Enclosing the natural occupation numbers of triplet Ge₂

Ge₂ has a bond of 2.41 Å along z. Ĥ is the Coulomb Hamiltonian of 8 electrons (56 more are frozen) in 8 orbitals: 7σg² 7σu² 8σg² 4πu² of Hartree–Fock (ROHF) in cc-pVTZ, and the 3 virtual combinations closest to the STO-3G space. Its rounded integrals define a finite-basis problem, not the continuum one. Energies are in mEh, with totals counted from E(ROHF) = −4150.767 Eh. The spin-averaged Fock levels are 7σg −668, 7σu −489, 8σg −283, 4πu −145, 4πg 123 and 8σu 320. Percentages are uncertified weights of vectors in excitations i → a of the ROHF determinant (only the largest are listed).

ψ is the lowest of 292 ³B₁g states (in D₂h), and n₁ ≥ … ≥ n₈ are the eigenvalues of its spin-summed one-electron density matrix. Given sharp floors L under its energy and β under the next level, bound them from the energies E and occupations of trial states φ: Ritz vectors in the Hartree–Fock determinant's Krylov spaces. Bounds are rounded outwards. Widths are taken from the printed bounds; other table entries, intermediate steps and diagnostics use unrounded values.

As an exception, sums of occupations come from their rounded bounds. The margin (±) from Weyl's inequality is rounded up.

The second ³B₁g level (89% 8σg² → 4πg²), rounded down, is β = 224. A verified Cholesky factorization of Ĥ − β plus a rank-one term proves that only ψ lies below it (this step needs the whole matrix, and is not timed below). A converged Temple bound gives L ≈ −49.674. By Eckart, the angle between φ and ψ has sin²θ ≤ (E − L)/(β − L). Half of any orbital's occupation is a probability, sin²α, and no measurement separates two states by more than their angle, so α moves by at most θ. By min–max this holds for each n_k.

Krylov 4 lies 0.29121 above L, so θ ≤ arcsin √(0.29121/273.674) ≈ 0.03263. Its n₆ = 0.0381 has α = 0.1385, so ψ's lies between 2 sin²(0.1385 − θ) and 2 sin²(0.1385 + θ), in [0.022, 0.059]. Its n₃ = 1.9645 has α = 1.4372, so ψ's lies between 2 sin²(1.4372 − θ) and 2 sin²(1.4372 + θ), in [1.945, 1.980]. Weyl's inequality with the trace distance gives only n₆ = 0.0381 ± 0.0653, which does not even prove it positive. The last column divides by the uncertified true n₆ = 0.0406.
φ | dimension | ms to find φ | E − L | θ ≤ | true θ (uncertified) | n₃ of φ | of ψ | n₆ of φ | of ψ | width/n₆
ROHF | 1 | <0.1 | 49.7 | 0.441 | 0.26 | 2 | [1.636, 2] | 0 | [0, 0.364] | 9.0
Krylov 2 | 2 | 0.3 | 5.59 | 0.144 | 0.089 | 1.9713 | [1.864, 2] | 0.0357 | [0, 0.150] | 3.7
Krylov 4 | 4 | 0.4 | 0.291 | 0.0327 | 0.025 | 1.9645 | [1.945, 1.980] | 0.0381 | [0.022, 0.059] | 0.91
Krylov 6 | 6 | 0.6 | 0.0267 | 0.00989 | 0.0074 | 1.9653 | [1.959, 1.971] | 0.0399 | [0.034, 0.046] | 0.30
Krylov 8 | 8 | 0.7 | 0.000960 | 0.00188 | 0.0012 | 1.9653 | [1.9642, 1.9663] | 0.0405 | [0.0394, 0.0416] | 0.054

With Krylov 8's θ ≤ 0.00188:
occupation | φ's natural orbital | in φ | α | in ψ
n₁ | 98% 7σg | 1.9809 | 1.4728 | [1.9801, 1.9816]
n₂ | 100% 7σu | 1.9674 | 1.4427 | [1.9664, 1.9684]
n₃ | 98% 8σg | 1.9653 | 1.4386 | [1.9642, 1.9663]
n₄, n₅ | 100% 4πu | 0.9846 | 0.7777 | [0.9808, 0.9884]
n₆, n₇ | 100% 4πg | 0.0405 | 0.1427 | [0.0394, 0.0416]
n₈ | 100% 8σu | 0.0364 | 0.1353 | [0.0354, 0.0375]

The weak occupations, from n₆ on, add up to [0.1142, 0.1207], while 8 less the others gives [0.106, 0.128]. Between 0.02 and 1.98, a common rule for choosing active orbitals, lie n₂ to n₈, and provably no others. Lowering L by 0.1 would widen n₆ to [0.030, 0.053], by 1 to [0.013, 0.082] and by 10 to [0, 0.213].

Varying Ge–Ge, with new orbitals, Krylov 8 gives:
Ge–Ge | E − L | β − L | θ ≤ | n₃ of φ | of ψ | n₆ of φ | of ψ
2.10 Å | 0.000741 | 304 | 0.00157 | 1.9677 (7σu) | [1.9669, 1.9685] | 0.0318 (4πg) | [0.0310, 0.0327]
2.41 Å | 0.000960 | 274 | 0.00188 | 1.9653 (8σg) | [1.9642, 1.9663] | 0.0405 (4πg) | [0.0394, 0.0416]
2.80 Å | 0.00430 | 216 | 0.00447 | 1.9393 (8σg) | [1.9362, 1.9424] | 0.0638 (8σu) | [0.0606, 0.0670]
3.30 Å | 0.0241 | 144 | 0.0130 | 1.8907 (8σg) | [1.878, 1.903] | 0.1132 (8σu) | [0.101, 0.126]
3.90 Å | 0.129 | 87 | 0.0386 | 1.8136 (8σg) | [1.766, 1.856] | 0.1893 (8σu) | [0.146, 0.237]

So n₆ rises at each step from 2.10 Å to 3.90 Å.